Is there a complete gap above band 2 of an oblique lattice with plane group p1?

An atom in the infinite continuum has H = −∇² + V with

V = −cos x + cos y − 0.8 sin(x + y).

The coordinates are the phases bᵢ·r of the cell's reciprocal basis, so ∇² = ∂x² + 0.5∂x∂y + 2∂y², with energies in units of ħ²b₁²/2m. Reciprocal vectors G = (h, j) have integer entries, and |G|² = h² + 0.5hj + 2j². Bound Δ = min E₃(k) − max E₂(k), over the whole Brillouin zone of the primitive cell. Γ is the point k = 0.

Bounds are rounded outwards (lower ones down, upper ones up), and squared distances are rounded up. Percentages and bounds on Δ come from the printed numbers, unless marked “before rounding” or “by slope”.

Term by term V ≥ −(1×1 + 1×1 + 0.8×1) = −2.8, and subdividing the cell proves V ≥ v = −2.43. Treated as separate oscillators (uncertified), the wells give Δ ≈ 1.4.

well at (in units of π) | per primitive cell | V | curvatures κ | quanta √(2κ) | lowest level
(1.85, 0.85) | 1 | −2.43 | 0.942, 4.01 | 1.37, 2.83 | −0.33

Symmetry and time reversal leave 1/2 of the zone, a polygon with corners (4/31, −16/31), (−4/31, 16/31), (19/31, −14/31), (12/31, 14/31) and (12/31, −17/31), where |k|² ≤ 20/31. Plane waves up to a cutoff give upper bounds. On the rest H(k) ≥ d(G) = (|G| − |k|max)² − 2.43. If every d exceeds 1.6, subtracting Σ V|G⟩⟨G|V/(d − 1.6) over them (Schur) gives a lower matrix, whose levels below 1.6 are lower bounds at every k. Where a coarse search puts the edges, the two matrices give:

G² up to | waves | least d | E₂ at Γ | E₃ at (19/31, −14/31)
5 | 13 | (√7 − 0.803)² − 2.43 ≈ 1.0 | ≤ 0.582, no lower bound | ≤ 0.756, no lower bound
10 | 27 | (√12.5 − 0.803)² − 2.43 ≈ 5.0 | [0.5394, 0.5434] | [0.7150, 0.7179]
20.5 | 51 | (√22.5 − 0.803)² − 2.43 ≈ 13.1 | [0.542169, 0.542178] | [0.716870, 0.716888]

With 51 waves, the symmetry points and corners show that Δ ≤ 0.717 − 0.542 = 0.175:

k | levels for V = 0 | lower bands, roughly | E₂ | E₃
Γ | 0, 1 (×2) | −0.71 | [0.542, 0.543] | [0.931, 0.932]
(1/2, 0) | 1/4 (×2), 2 (×2) | −0.69 | [0.274, 0.275] | [1.450, 1.451]
(0, 1/2) | 1/2 (×2), 5/4 (×2) | −0.57 | [0.390, 0.391] | [0.890, 0.891]
(1/2, −1/2) | 5/8 (×2), 7/8 (×2) | −0.55 | [0.312, 0.313] | [0.719, 0.720]
(4/31, −16/31) | 16/31 (×2), 1.02 | −0.57 | [0.382, 0.383] | [0.814, 0.815]
(19/31, −14/31) | 20/31 (×3) | −0.56 | [0.327, 0.328] | [0.716, 0.717]

In between, use that H(k) − |k|² is affine in k. Cut the domain into six cells and freeze the two lowest states of each centre. Their top Ritz value is at least E₂ and convex in k, so the corners prove E₂ ≤ 0.969:

corners | top Ritz value there
(0, 0), (−4/31, 16/31), (12/31, 14/31) | 0.969, 0.601, 0.473
(4/31, −16/31), (0, 0), (8/31, −1/31) | 0.709, 0.674, 0.482
(4/31, −16/31), (19/31, −14/31), (8/31, −1/31) | 0.540, 0.440, 0.667
(4/31, −16/31), (19/31, −14/31), (12/31, −17/31) | 0.461, 0.357, 0.333
(8/31, −1/31), (0, 0), (12/31, 14/31) | 0.416, 0.689, 0.589
(8/31, −1/31), (19/31, −14/31), (12/31, 14/31) | 0.388, 0.672, 0.699

For E₃, cut the domain afresh, and in each cell add to the lower matrix a large multiple of the projector on the centre's two lowest states. That has rank two, so the least eigenvalue μ is still at most E₃. For any point c, μ − |k − c|² is concave in k, so its least value at the corners bounds the whole cell. With rounded entries this gives E₃ ≥ −0.025:

corners | μ there | c | squared distance to c | least difference
(0, 0), (−4/31, 16/31), (12/31, 14/31) | 0.893, 0.785, 0.600 | (0.28, 0.33) | 0.343, 0.199, 0.048 | 0.550
(4/31, −16/31), (0, 0), (8/31, −1/31) | 0.570, 0.858, 1.207 | (0.1, −0.4) | 0.027, 0.310, 0.325 | 0.543
(4/31, −16/31), (19/31, −14/31), (8/31, −1/31) | 0.651, 0.659, 1.192 | (0.36, −0.48) | 0.061, 0.070, 0.389 | 0.589
(4/31, −16/31), (19/31, −14/31), (12/31, −17/31) | 0.747, 0.665, 0.711 | (0.45, −0.47) | 0.115, 0.029, 0.019 | 0.632
(8/31, −1/31), (0, 0), (12/31, 14/31) | 1.215, 0.840, 0.462 | (0.31, 0.36) | 0.321, 0.412, 0.027 | 0.428
(8/31, −1/31), (19/31, −14/31), (12/31, 14/31) | 1.223, 0.388, 0.370 | (0.5, 0.01) | 0.068, 0.413, 0.378 | −0.025

Conversely, E₂ ≥ 0.54299 at about (−0.002, 0.100) and E₃ ≤ 0.71601 at about (0.359, 0.430), both found by the bisection below, so Δ ≤ 0.17302. The slack is the distance to that, as a share of its size. Now bisect the worst cell repeatedly, each half keeping its parent's bound if that is better. Here the corner values and distances aren't rounded. For comparison, the last column uses only that √(E + 2.43) has slope at most 1 in k, with at least as many cells.

cells | max E₂ ≤ | min E₃ ≥ | Δ ≥ | slack | time | Δ ≥, by slope
3 + 3 | 1.336 | −0.180 | −1.516 | 976% | 18 ms | −6.224
6 + 6 | 0.969 | −0.016 | −0.985 | 669% | 45 ms | −3.550
24 + 24 | 0.589 | 0.654 | 0.065 | 62% | 0.2 s | −1.430
100 + 100 | 0.5443 | 0.7154 | 0.1711 | 1.1% | 1.0 s | −0.409
400 + 400 | 0.54301 | 0.71591 | 0.17290 | 0.069% | 4.5 s | −0.028

So 0.17290 ≤ Δ ≤ 0.17302, and the gap is complete. Before rounding, the cutoff's uncertainty in the two levels behind the upper bound makes up 87% of this interval. Discarding the cells whose bounds rule them out puts the maximum within 0.098 of (−0.002, 0.1) and the minimum within 0.062 of (0.359, 0.43), up to symmetry, so the gap is indirect. The oscillator estimate is about 8.1 times the gap.

The same proof at other depths gives:

V scaled by | max E₂ | min E₃ | Δ
0.25 | [1.036, 1.037] | [0.736, 0.738] | [−0.301, −0.298]
0.5 | [0.902, 0.903] | [0.767, 0.768] | [−0.136, −0.134]
0.75 | [0.737, 0.738] | [0.756, 0.757] | [0.018, 0.020]
1 | [0.54299, 0.54301] | [0.71591, 0.71601] | [0.17290, 0.17302]

The gap opens between 0.5 and 0.75 times this depth.